Second-order bounds on the spatial extent of H₃NO

H₃NO has N–O in that order along the threefold axis z, and one H in the yz plane. It has N–H = 1.05 Å, N–O = 1.32 Å and ∠HNO = 116°. Ĥ is the Coulomb Hamiltonian of 14 electrons (4 more are frozen) in 10 orbitals: 3a₁² 4a₁² 1e⁴ 5a₁² 2e⁴ of Hartree–Fock (RHF) in cc-pVDZ, and the lowest 3 of the 4 virtual combinations closest to the STO-3G space. Its rounded integrals define a finite-basis problem, not the continuum one. Energies are in Eh, with totals counted from E(RHF) = −130.946 Eh. The Fock levels are 3a₁ −1.379 (48% on N), 4a₁ −1.075, 1e −0.731 (59% on N), 5a₁ −0.582 (62% on O), 2e −0.365 (90% on O), 6a₁ 0.482 (59% on H) and 3e 0.510 (58% on H). Percentages are uncertified weights of orbitals on sets of like atoms and, below, of vectors in excitations i → a of the RHF determinant (only the largest are listed).

ψ is the lowest of 2528 ¹A′ states (in Cs), and A is the spatial extent, Σr² over the 14 active electrons, about the centre of nuclear charge (in a₀²). Operators are projected on these states. Enclose ⟨A⟩ in ψ with a width quadratic in the error of the trial states φ: configuration interaction truncated by excitation rank. A sharp floor under the second level may be used. Bounds are rounded outwards. Widths are taken from the printed bounds; other table entries, intermediate steps and diagnostics use unrounded values.

As exceptions, shares of the width and ratios quoted in the text come from the printed numbers. The bound s on the sine of φ's angle to ψ is rounded up.

The one-electron matrix of A has the rounded eigenvalues 1.55, 2.58 (×2), 3.54, 4.39 (×2), 5.61, 9.47 (×2), 9.96. Filling the unrounded ones from either end with 7 pairs gives A₋ = 49.2 ≤ A ≤ A₊ = 93.7. The second ¹A′ level (78% 2e → 6a₁), rounded down, is β = 0.466. A verified Cholesky factorization of Ĥ − β plus a rank-one term proves that only ψ lies below it (this step needs the whole matrix, and is not timed below). Let E and a be the means in φ, r = (Ĥ − E)φ, σ = ‖r‖ and f = (A − a)φ. By Temple and Eckart, the sine of φ's angle to ψ is at most s = σ/√(σ² + (β − E)²).

For x ⊥ φ, subtracting [Ĥ, |x⟩⟨φ| − |φ⟩⟨x|] from A leaves ⟨A⟩ unchanged since ψ is an eigenstate (the hypervirial theorem). In φ, the mean becomes a′ = a − 2⟨r, x⟩ and the spread ρ = ‖f − Kx‖, where K is Ĥ − E projected off φ. Splitting ψ along and across φ then puts ⟨A⟩ between a′ ∓ 2sρ + s²(A∓ − a′ ∓ 2σ‖x‖), and solving Kx ≈ f removes the term linear in s.

CISDTQ has E = −0.0683 and σ = 0.009098, so s = 0.009098/√(0.009098² + 0.5343²) ≈ 0.0171. It has a = 64.0054, ‖f‖ = 6.472 and ⟨r, f⟩ = 0.000400. On f, K has mean 1.1069 and root mean square 1.1312, so the best multiple is x = (1.1069/1.1312²) f = 0.865 f, with ρ = 6.472×√(1 − (1.1069/1.1312)²) ≈ 1.3. With x minimizing ρ among m vectors f, Kf, …:
m | ms | ρ | ‖x‖ | a′ | 2sρ | lower | upper
0 | – | 6.47 | 0 | 64.0054 | 0.220 | 63.78 | 64.24
1 | 58 | 1.34 | 5.60 | 64.0047 | 0.0455 | 63.95 | 64.06
2 | 97 | 0.675 | 6.07 | 64.0059 | 0.0230 | 63.978 | 64.038
4 | 160 | 0.238 | 6.33 | 64.0049 | 0.00809 | 63.992 | 64.022
8 | 260 | 0.0438 | 6.40 | 64.0050 | 0.00149 | 63.999 | 64.016
16 | 420 | 0.000868 | 6.41 | 64.0050 | 2.95×10⁻⁵ | 64.000 | 64.014

At m = 16 the bounds are 64.0050 − 2.95×10⁻⁵ − 0.000290×(14.81 + 0.12) and 64.0050 + 2.95×10⁻⁵ + 0.000290×(29.69 + 0.12). The two terms in ρ are then 0.42% of the width, against 96% at m = 0. The last x is 49% 1e → 3e, 29% 2e → 3e and 9.0% 4a₁ → 6a₁, and its largest contributions to a′ − a are −0.00023 (4a₁² 1e³ → 6a₁² 3e³), −0.00021 (3a₁ 4a₁ 1e³ → 6a₁² 3e³) and −0.00012 (4a₁ 1e⁴ → 6a₁ 3e⁴).

Diagonalization gives 64.0051, from which these errors are counted. Each row uses the first m within 15% of its best width, and the last column divides its width by 0.277, the distance from RHF's 63.728 to the uncertified true 64.005 (A₋ or A₊ marks a bound no better than that):
φ | dimension | σ | s | error of a | of the last a′ | width at m = 0 | m used | lower | upper | relative width
RHF | 1 | 0.362 | 0.614 | −0.28 | −0.081 | 36 | 2 | 54 | 79 | 90
CISD | 136 | 0.0827 | 0.154 | −0.012 | −0.0041 | 5.2 | 8 | 63.6 | 64.8 | 4.3
CISDT | 604 | 0.0777 | 0.145 | −0.017 | −0.0030 | 4.8 | 8 | 63.6 | 64.7 | 4.0
CISDTQ | 1528 | 0.00910 | 0.0171 | 0.00030 | −4.2×10⁻⁵ | 0.46 | 16 | 64.000 | 64.014 | 0.051
CISDTQ5 | 2268 | 0.00708 | 0.0133 | −0.00020 | −1.9×10⁻⁵ | 0.36 | 16 | 64.0024 | 64.0104 | 0.029

From CISD to CISDTQ5, s falls 12-fold, the plain width 14-fold and the corrected one 150-fold. The RHF value, 63.72841, is first excluded by CISDTQ, and CISDTQ5 proves that correlation in this space raises ⟨A⟩ by 0.2739 to 0.2820 a₀². Of the uncertified shift, 0.277, changes of occupation (chiefly 4a₁ −0.009, 1e −0.047, 2e −0.012, 6a₁ +0.022 and 3e +0.054) supply 0.184. The other 0.093 is off-diagonal, A_pq times the density matrix, with its largest terms from 2e–3e (4×1.33×0.0102 ≈ 0.054), 1e–3e (4×3.05×0.00351 ≈ 0.043) and 1e–2e (4×0.779×(−0.0103) ≈ −0.032).

Changing N–O from 1.32 Å, with new orbitals, CISDTQ5 gives:
N–O | RHF | range | s | m | ρ | a′ | lower | upper
1.10 Å | 57.12 | [42, 85.1] | 0.015 | 16 | 0.00048 | 57.3864 | 57.3831 | 57.3924
1.50 Å | 70.26 | [54, 94.5] | 0.022 | 8 | 0.029 | 70.414 | 70.405 | 70.427

So ⟨A⟩ rises at each step from 1.10 Å to 1.50 Å.